Nine bosons on Haldane's sphere at 2l = 9 with V₀ and V₂ repulsion

N = 9 bosons share the 10 orbitals of one Landau level on a sphere, a finite shell with l = 9/2. That is one flux quantum above the value 2l = (4/3) N − 4 of Jain's ν = 3/4 state. With n_m the number of pairs of angular momentum 2l − m (m even), and Haldane's pseudopotentials V_m as coefficients,
H = n₀ + 0.5 n₂.
Bound the ground-state energy E.

Bounds are rounded outwards (lower ones down, upper ones up), and the certificate's constant down. Gaps come from the printed numbers.

The 5 numbers n_m ≥ 0 sum to 36. Spread evenly over the pair states they give 17.35, the mean energy of all 48,620 states. The occupations 3000000600 of the L_z orbitals give E ≤ 12.35. An unrestricted condensate (80 ms) gives E ≤ 13.75. The best vector in 1,667 occupation states (80 ms) gives E ≤ 10.23. Gaps to the best upper bound are given as shares of the 7.12 gained below that mean.

Minimizing ⟨H⟩ over mean n_m, under conditions that every state obeys, bounds E from below. The rank-k density multipole has the square G_k = 9 + 2 Σ R_k(m) n_m ≥ 0, where the 6j symbol in R_k(m) = 10(−1)^m{9/2 9/2 9−m; 9/2 9/2 k} makes it a polynomial in x = (9 − m)(10 − m)/49.5 − 1: R₁ = x, R₂ = (99 x² + 2 x − 33)/64.
With G₁ alone, the minimum 7.98 has n₀ = 7.9875 and n₄ ≈ 28.01, where R₁ ≈ 0.818, −0.394 and G₁ = 0. Dually, with rounded multipliers, every V_m ≥ 0.3250 + 0.8250 R₁, and Σ R_k n_m ≥ −4.5, so E ≥ 36·0.3250 − 4.5·0.8250 ≥ 7.98.
With G₁, …, G₅ alone, the minimum 9.16 has n₀ ≈ 6.34, n₂ ≈ 5.64, n₄ ≈ 21.36 and n₆ = 117/44, where R₅ ≈ 0.042, 0.438, −0.395, 0.451 and G₁ = G₂ = G₅ = 0. Dually, again with rounded multipliers, every V_m ≥ 0.3782 + 0.6730 R₁ + 0.1147 R₂ + 0.2029 R₅, so E ≥ 36·0.3782 − 4.5·0.9906 ≥ 9.15.
Each row gives the bound, and the multipole that its minimum violates most, both from unrounded n_m.
conditions | E ≥ | gap | worst multipole | time
G_k, k ≤ 1 | 7.98 | 32% | G₅ = −12 | <1 ms
G_k, k ≤ 2 | 7.98 | 32% | G₅ = −12 | <1 ms
G_k, k ≤ 3 | 7.98 | 32% | G₅ = −12 | <1 ms
G_k, k ≤ 4 | 7.98 | 32% | G₅ = −12 | <1 ms
G_k, k ≤ 5 | 9.16 | 15% | all ≥ 0 | <1 ms

A rounded certificate for the full linear program subtracts
0.336 G₁ + 0.057 G₂ + 0.101 G₅
from H, leaving the constant −4.4460 and pair energies ≥ 0.3773. So E ≥ 36·0.3773 − 4.4460 ≥ 9.13. The best trial state's excess of 1.10 over that sits, by unrounded values, in G₅ (47%), G₂ (43%) and G₁ (5%), with the other 5% in smaller terms. The unrounded certificate, which isn't printed, proves the stronger 9.16.

In all, 9.16 ≤ E ≤ 10.23, with the lower bound from the unrounded certificate.

The mean n_m at each optimum, and the structure factor from all the unrounded n_m (uncertified):
m | x | spread evenly | linear program | best trial
0 | 0.82 | 12.44 | 6.34 | 8.10
2 | 0.13 | 9.82 | 5.64 | 4.25
4 | −0.39 | 7.20 | 21.36 | 17.41
6 | −0.76 | 4.58 | 2.66 | 6.11
8 | −0.96 | 1.96 | 0 | 0.12
G_k/9 for k = 1, …, 9, linear program: 0, 0, 3.28, 1.17, 0, 1.84, 3.06, 2.44, 1.38.
Best trial: 0.02, 0.91, 3.13, 0.86, 0.56, 1.51, 2.45, 2.59, 1.59.

With the same H and other fluxes:
2l | E ≥ | E ≤
7 | 13.37 | 13.81
8 | 10.73 | 11.26
9 | 9.16 | 10.23
10 | 7.77 | 9.11
The cusp E(8) + E(10) − 2E(9) lies between −1.96 and 2.05, which leaves its sign open.